A moment bootstrap for the Hubbard model with exchange on the honeycomb lattice at n = 1

Spin-½ electrons move on an infinite two-dimensional lattice with sites A and B in each cell. Each cell's bonds, with the far end's cell offset in brackets, are A–B, B–A(1,0), B–A(0,1). Each site has three bonds.

  H = Σ_bonds [−t T_ij + J S_i·S_j] + Σ_sites (U/2) q_i²,

with T_ij = Σ_σ (c†_iσ c_jσ + h.c.), q_i = n_i − 1 and S_i the spin at i. Here t = 1, J = 1 and U = 16. There is n = 1 electron per site, and e is the ground-state energy per site. Which families of operators raise the lower bound on e most?

Bounds on e are rounded outwards (lower ones down, upper ones up). Gaps and percentages come from the rounded bounds.

For any operators O_a, the matrix ⟨O_a† O_b⟩ is positive semidefinite. The expectation values (moments) of a ground state averaged over the symmetries of H, particle–hole included, obey this. So the least energy of all symmetric moments that do, and that have the given density, is a lower bound, which a sum of squares certifies. Sites are named by position, so B10 is site B of cell (1,0). The equation of motion
  [c↑(A11), H] = −[c↑(B01) + c↑(B10) + c↑(B11)] + 16(n↓(A11) − ½) c↑(A11) + 0.5([S(B01) + S(B10) + S(B11)]·σ c(A11))↑
suggests which O to try, with σ the Pauli matrices.

Positive density matrices on single bonds, kept throughout, give e ≥ −2.0230. At that optimum the amplitudes g = ⟨c†_i↑ c_j↑⟩ around a site have Σg² = 3 × 0.2747² ≈ 0.226, within Pauli's limit ⟨n↑⟩(1 − ⟨n↑⟩) = 0.500 × 0.500 ≈ 0.250. Operators are taken from windows: those of radius 0 to 3, counted in bonds, around the sites A00 B00 A01 hold 3, 8, 17 and 28 sites. Taking as O every c_i and c†_i in the largest window gives −2.0215. That optimum has Σg² = 3 × 0.2647² ≈ 0.210. The site is empty, spin up, spin down or doubly occupied with probabilities 0.038, 0.462, 0.462 and 0.038, for which Cauchy–Schwarz allows 0.462(√0.038 + √0.038)² ≈ 0.070, so no state has these moments. Adding b_iσ = (2n_i,−σ − 1)c_iσ gives −1.4365. With windows of radius 0, 1, 2 and 3 this bound is −1.5941, −1.4369, −1.4365 and −1.4365.

Upper bounds come from trial states. Uncorrelated sites, filled at random so as to minimize just the on-site terms, have energy 0. A Hartree–Fock state (local spins up to 0.49, hardly any net spin) gives e ≤ −0.5527. Separate strips holding 11/12 of the bonds, in matrix-product states of bond dimension 120, give e ≤ −0.7012. A gap is the distance from a lower bound to −0.7012, relative to the energy 0.7012 gained over the uncorrelated sites.

Each round now tries every remaining family and keeps the best. One-site operators fill the window of radius 3, and the others that of radius 2, which has 19 bonds. Here a pair i, j is a bond; a triple i, j, k is any three connected sites; l is two bonds from i. Adjoints and all spin components are included. The 4-site ρ is the density matrix of the sites A00 B00 A01 A10. A ground state also has ⟨[H, O]⟩ = 0, which is tried for number-conserving O of low degree whose equation needs no new moments. Trials above a size limit were skipped. Each entry is the rise of the rounded lower bound, in percent of the distance 0.7353 from −1.4365 to the upper bound, and 0 stands for anything under 0.05.
family | new moments at first | round 1 | round 2 | round 3 | round 4
{n_i, n_i², S_i, c†_i c_j} | 125 | 24.1 | 0.3 | 0 | 0
{c_i c_i, c_i c_j} | 45 | 0 | 0.3 | 0 | 0
q_i c_j | 62 | 2.8 | 0.2 | 0 | 0.1
S_i c_j | 84 | 76.2 | 2.9 | 0.8 | 0.9
c†_i c_j c_j | 62 | 0.2 | 0.4 | 0 | 0.1
S_i b_j | 84 | 75.3 | 3.1 | kept | kept
c†_i c_j c_k | 716 | 46.9 | 0.5 | not tried | not tried
q_i q_j c_k | 267 | 0 | 0 | 0 | 0
c†_i c_l | 158 | 0 | 0 | 0 | 0
c_i c_l | 82 | 0 | 0 | 0 | 0
S_i c_l | 186 | 1.4 | 1.7 | 3.2 | kept
4-site ρ | 105 | 76.5 | kept | kept | kept
⟨[H, O]⟩ = 0 | 0 | no equations | 0.1 | 0 | 0
Most of what S_i c_j offered in round 1 is also supplied by 4-site ρ. Most of what S_i b_j offered in round 1 is also supplied by 4-site ρ.

In the ladder each row adds to those above it. The last columns are some uncertified means at one optimum. Sums and limits use their unrounded values.
added | moments | largest matrix | seconds for this solve alone | lower bound | gap | q_i² | T_ij | S_i·S_j | Σg² | its Cauchy–Schwarz limit
bonds only | 7 | 4 | <0.1 | −2.0230 | 189% | 0.082 | 1.099 | −0.688 | 0.226 | 0.075
c_i | 16 | 28 | <0.1 | −2.0215 | 188% | 0.076 | 1.059 | −0.693 | 0.210 | 0.070
b_i | 37 | 56 | <0.1 | −1.4365 | 105% | 0.031 | 0.395 | −0.727 | 0.029 | 0.030
4-site ρ | 142 | 56 | 0.2 | −0.8740 | 25% | 0.029 | 0.345 | −0.392 | 0.022 | 0.028
S_i b_j | 222 | 94 | 0.3 | −0.8510 | 21% | 0.026 | 0.302 | −0.401 | 0.017 | 0.025
S_i c_l | 519 | 156 | 1 | −0.8275 | 18% | 0.025 | 0.298 | −0.387 | 0.017 | 0.024
S_i c_j | 768 | 194 | 4 | −0.8206 | 17% | 0.024 | 0.289 | −0.387 | 0.016 | 0.024
A spin with three neighbours has Σ_j S_i·S_j ≥ −1.25. In the row 'b_i', a site holds a spin with probability 0.969, which allows −1.211, yet the sum is −2.181. The later rows respect this to 0.01.

From the bound −0.8206 after round 4, leaving out S_i c_l costs 0.0246; S_i b_j costs 0.0079; c_i costs 0.0077; S_i c_j costs 0.0069; b_i costs 0.0034; 4-site ρ costs 0.0016.

The gap 0.1194 of the best bound splits among the terms of H by the difference of their uncertified means:
term | coefficient per site | mean in the bound | in the best trial state | part of the gap
q_i² | 8 | 0.0243 | 0.0204 | −0.031
T_ij | −1.5 | 0.2891 | 0.2448 | 0.066
S_i·S_j | 1.5 | −0.3872 | −0.3313 | 0.084

Result: −0.8206 ≤ e ≤ −0.7012, a gap of 17%. The best mean-field energy found, −0.5527, is too high by 0.1485 to 0.2679.